Two-sided bounds on the π ionization energies of isothiazole

Isothiazole, C₃H₃NS, is the planar ring S–N–CH–CH–CH, numbered 1 to 5 in that order. The ring atoms lie on a circle in the yz plane, with z pointing from its centre to S1 and numbers increasing from +z towards +y, and outside bonds are radial. It has S1–N2 = 1.67, N2–C3 = 1.32, C3–C4 = 1.43, C4–C5 = 1.38, C5–S1 = 1.72 and C–H = 1.09 Å. Ĥ is the Coulomb Hamiltonian of 6 π electrons (38 more are frozen) in 5 orbitals: π₁² π₂² π₃² of Hartree–Fock (RHF) in cc-pVDZ, and the 2 virtual π combinations closest to the STO-3G space. Its rounded integrals define a finite-basis problem, not the continuum one. Energies are in eV, with totals counted from E(RHF) = −567.306 Eh. The Fock levels are π₁ −15.19, π₂ −10.21 (36% on C5), π₃ −9.58 (50% on S1), π₄ 5.11 (33% on C5) and π₅ 9.10 (38% on C4). Percentages are uncertified weights of orbitals on atoms and, below, of vectors in excitations i → a of the RHF determinant (only the largest are listed).

ψ is the lowest of 50 ¹A′ states (in Cs). Bound the vertical ionization energies I₁ ≤ I₂ ≤ …, counted within each symmetry, to ²A″ states of C₃H₃NS⁺ in the same orbitals, with trial spaces of up to n + 1 holes and n particles (1h, 2h1p, …) and sharp floors under higher levels. Bounds are rounded outwards. Widths are taken from the printed bounds; other table entries, intermediate steps and diagnostics use unrounded values.

As exceptions, the intervals for I + ε and comparisons between bounds come from the printed numbers. In the tables, the Ritz value θ₁ is an upper bound, and so is rounded up.

A converged Temple bound fixes ψ's energy at −1.3561. Counted from there, Ritz values θ_j are upper bounds on I_j. Let W be the Gram matrix of their residuals, with W₁₁ = σ₁². Let β_m be level m + 1, rounded down after an untimed diagonalization and proved by a Cholesky factorization, so that I_(m+1) ≥ β_m. If θ_m < β_m, the eigenvalues of the m×m matrix θ_j δ_jk − W_jk/√((β_m − θ_j)(β_m − θ_k)) are lower bounds on I₁ to I_m (Lehmann; Temple for m = 1).

²A″ has 75 states, beginning with 91% π₃ hole, 89% π₂ hole, 63% π₁ hole and 57% π₂ π₃ → π₄, and β₁ = 10.13, β₂ = 13.51 and β₃ = 15.99. The bare π₃ hole has θ = 9.579 + 1.356, and 26% of its variance is from 2h1p terms; its largest part is 20% π₁ π₂ π₃ → π₄ π₅. At 3h2p, θ₁ = 9.394, θ₂ = 10.183, W₁₁ = 1.934, W₂₂ = 1.596 and |W₁₂| = 0.1639. Temple gives I₁ ≥ 9.394 − 1.934/(10.13 − 9.394) ≈ 6.76. For m = 2 the diagonal is 9.394 − 1.934/4.116 = 8.92 and 10.183 − 1.596/3.327 = 9.70, and the coupling 0.1639/√(4.116×3.327) = 0.0443, so I₁ ≥ 8.92 and I₂ ≥ 9.70.
space | size | ms | θ₁ | σ₁ | I₁ ≥ (m = 1) | I₁ ≥ (m = 2) | I₁ ≥ (m = 3) | I₂ without β₁ | I₃ without β₂
1h | 3 | 0.7 | 10.94 | 5.39 | – | −0.96 | – | [−0.05, 11.58] | ≤ 16.55
2h1p | 21 | 0.9 | 10.39 | 4.65 | – | 3.19 | 1.10 | [6.80, 10.85] | [7.91, 14.55]
3h2p | 54 | 1 | 9.40 | 1.39 | 6.76 | 8.92 | 9.08 | [9.90, 10.19] | [12.43, 13.62]
4h3p | 72 | 1 | 9.37 | 0.889 | 8.33 | 9.16 | 9.23 | [10.088, 10.139] | [13.22, 13.54]
At 3h2p, m = 3 is 8.2 times as tight as Temple.

The best bounds, including those from β, compare with Koopmans' theorem (ε is the Fock level, as rounded) as follows, for the distinct tabulated levels enclosed to within 2 eV:
state | largest part | I | width/I | Koopmans' −ε | I + ε
1 ²A″ | 91% π₃ hole | [9.23, 9.37] | 1.5% | 9.58 | [−0.35, −0.21]
2 ²A″ | 89% π₂ hole | [10.13, 10.139] | 0.089% | 10.21 | [−0.080, −0.071]
3 ²A″ | 63% π₁ hole | [13.51, 13.54] | 0.22% | 15.19 | [−1.68, −1.65]